Building the Kantorovich potential of four electrons on 12 sites of a face-centred cubic lattice

A finite lattice model has four electrons, at most one per site. With coordinates in units of 1/√2, the sites are A (2,3,0), B (2,2,1), C (4,2,1), D (3,0,2), E (0,1,2), F (2,1,2), G (3,2,2), H (2,0,3), J (1,1,3), K (3,1,3), L (0,1,4), M (1,1,5). The softened Coulomb pair energy 500/√(r² + 4) is rounded to w = 224, 204, 189, 177, 167, 158, 151, 139, 125, 121, 115 at squared distances r² = 1, 2, 3, 4, 5, 6, 7, 9, 12, 13, 15. The mean occupations are ρ = A 0.3, B 0.7, C 0.3, D 0.3, E 0.2, F 0.4, G 0.4, H 0.3, J 0.2, K 0.7, L 0.1, M 0.1. A plan is a mixture of configurations (lists of occupied sites) with these means, and V is the least mean repulsion of any plan. No quantum state with these occupations has less.

The pair energies are
    B   C   D   E   F   G   H   J   K   L   M
A 224 189 151 158 177 189 139 151 151 125 115
B     204 189 189 224 224 177 189 189 151 139
C         189 139 189 224 158 151 189 121 121
D             167 224 204 224 189 224 151 151
E                 204 167 189 224 167 204 167
F                     224 224 224 224 177 167
G                         189 189 224 151 151
H                             224 224 189 189
J                                 204 224 204
K                                     167 177
L                                         224

Given any potential u on the sites, call a configuration's repulsion minus its sum of u its net energy. If c is the lowest of the 495 net energies, averaging gives V ≥ c + Σ u_i ρ_i. Start from the Hartree potential Σ_{j≠i} w_ij ρ_j, rounded: u = A 638, B 654, C 683, D 731, E 675, F 767, G 746, H 723, J 742, K 657, L 638, M 618. The lowest is ADGJ, with c = 1073 − 638 − 731 − 746 − 742 = −1784, so V ≥ −1784 + 2764.4 = 980.4.

If every lowest configuration has at most k electrons in a set S, but ρ(S) > k, raising u on S by δ gains δ(ρ(S) − k), until a fuller configuration ties. Each step scans many sets for an S with a large gain. It lists the configurations that are lowest, then one that ties with them soonest and its present net energy.
1. S = BK has ρ = 1.4 but gets none from ADGJ. BCDL has 1 there, at 1005 − 654 − 683 − 731 − 638 = −1701, so δ = 83. Now u = (638, 737, 683, 731, 675, 767, 746, 723, 742, 740, 638, 618), c = −1784, V ≥ 1096.6.
2. S = ABCDFGHK has ρ = 3.4 but gets 3 from ADGJ, BCDL. ADGH has 4 there, at 1096 − 638 − 731 − 746 − 723 = −1742, so δ = 42. Now u = (680, 779, 725, 773, 675, 809, 788, 765, 742, 782, 638, 618), c = −1910, V ≥ 1113.4.
3. S = BEFGK has ρ = 2.4 but gets at most 2 from ADGH, ADGJ, BCDL, BCHK. BEGK has 4 there, at 1160 − 779 − 675 − 788 − 782 = −1864, so δ = 46/2 = 23. Now u = (680, 802, 725, 773, 698, 832, 811, 765, 742, 805, 638, 618), c = −1956, V ≥ 1122.6.
4. S = FJM has ρ = 0.7 but gets none from BCHK, BEGK, BGHK. BCFH has 1 there, at 1176 − 802 − 725 − 832 − 765 = −1948, so δ = 8. Now u = (680, 802, 725, 773, 698, 840, 811, 765, 750, 805, 638, 626), c = −1956, V ≥ 1128.2.
5. S = AD has ρ = 0.6 but gets none from BCFH, BCHK, BCJK, BEGK, BFGH, BGHK, CEFK. AFGH has 1 there, at 1142 − 680 − 840 − 811 − 765 = −1954, so δ = 2. Now u = (682, 802, 725, 775, 698, 840, 811, 765, 750, 805, 638, 626), c = −1956, V ≥ 1129.4.
6. S = AKLM has ρ = 1.2 but gets at most 1 from AFGH, BCFH, BCHK, BCJK, BDGL, BDGM, BEGK, BFGH, BGHK, CEFK. AFHK has 2 there, at 1139 − 682 − 840 − 765 − 805 = −1953, so δ = 3. Now u = (685, 802, 725, 775, 698, 840, 811, 765, 750, 808, 641, 629), c = −1959, V ≥ 1130.
7. S = ABCDFGK has ρ = 3.1 but gets 3 from AFGH, AFHK, BCHK, BCJK, BDGL, BDGM, BEGK, BFKL, BFKM, BGHK, CEFK. ADFK has 4 there, at 1151 − 685 − 775 − 840 − 808 = −1957, so δ = 2. Now u = (687, 804, 727, 777, 698, 842, 813, 765, 750, 810, 641, 629), c = −1965, V ≥ 1130.2.
8. S = BDEFHJ has ρ = 2.1 but gets 2 from ADFK, AFGH, AFHK, BCHK, BCJK, BDGL, BDGM, BEGK, BFKL, BFKM, BGHK, CEFK. BDEK has 3 there, at 1125 − 804 − 777 − 698 − 810 = −1964, so δ = 1. Now u = (687, 805, 727, 778, 699, 843, 813, 766, 751, 810, 641, 629), c = −1967, V ≥ 1130.3.

The lowest configurations can now be mixed into ρ, and such a plan attains the bound:
probability | configuration | repulsion | sum of u
0.2 | AFGH | 177 + 189 + 139 + 224 + 224 + 189 = 1142 | 3109
0.2 | BCJK | 204 + 189 + 189 + 151 + 189 + 204 = 1126 | 3093
0.1 | ADFK | 151 + 177 + 151 + 224 + 224 + 224 = 1151 | 3118
0.1 | BCHK | 204 + 177 + 189 + 158 + 189 + 224 = 1141 | 3108
0.1 | BDEK | 189 + 189 + 189 + 167 + 224 + 167 = 1125 | 3092
0.1 | BDGL | 189 + 224 + 151 + 204 + 151 + 151 = 1070 | 3037
0.1 | BEGK | 189 + 224 + 189 + 167 + 167 + 224 = 1160 | 3127
0.1 | BFKM | 224 + 189 + 139 + 224 + 167 + 177 = 1120 | 3087
Hence V = 0.2·1142 + 0.2·1126 + 0.1·1151 + 0.1·1141 + 0.1·1125 + 0.1·1070 + 0.1·1160 + 0.1·1120 = 1130.3, which is 252.07 below the mean field, Σ_{i<j} w_ij ρ_i ρ_j = 1382.37. Relative to that 252.07, the gap was 59% initially, 6.7% after step 2, 0.83% after step 4, 0.12% after step 6 and 0.040% after step 7.

An error in the potential leaves the bound valid, at this price:
change | a lowest configuration | change in c | change in Σ u_i ρ_i | loss
u_B + 5 | BCHK | −5 | 3.5 | 1.5
u_B − 5 | ADFK | 0 | −3.5 | 3.5
u_G + 5 | AFGH | −5 | 2 | 3
u_G − 5 | ADFK | 0 | −2 | 2
u_D + 5 | ADFK | −5 | 1.5 | 3.5
u_D − 5 | AFGH | 0 | −1.5 | 1.5
u_J + 5 | BCJK | −5 | 1 | 4
u_J − 5 | ADFK | 0 | −1 | 1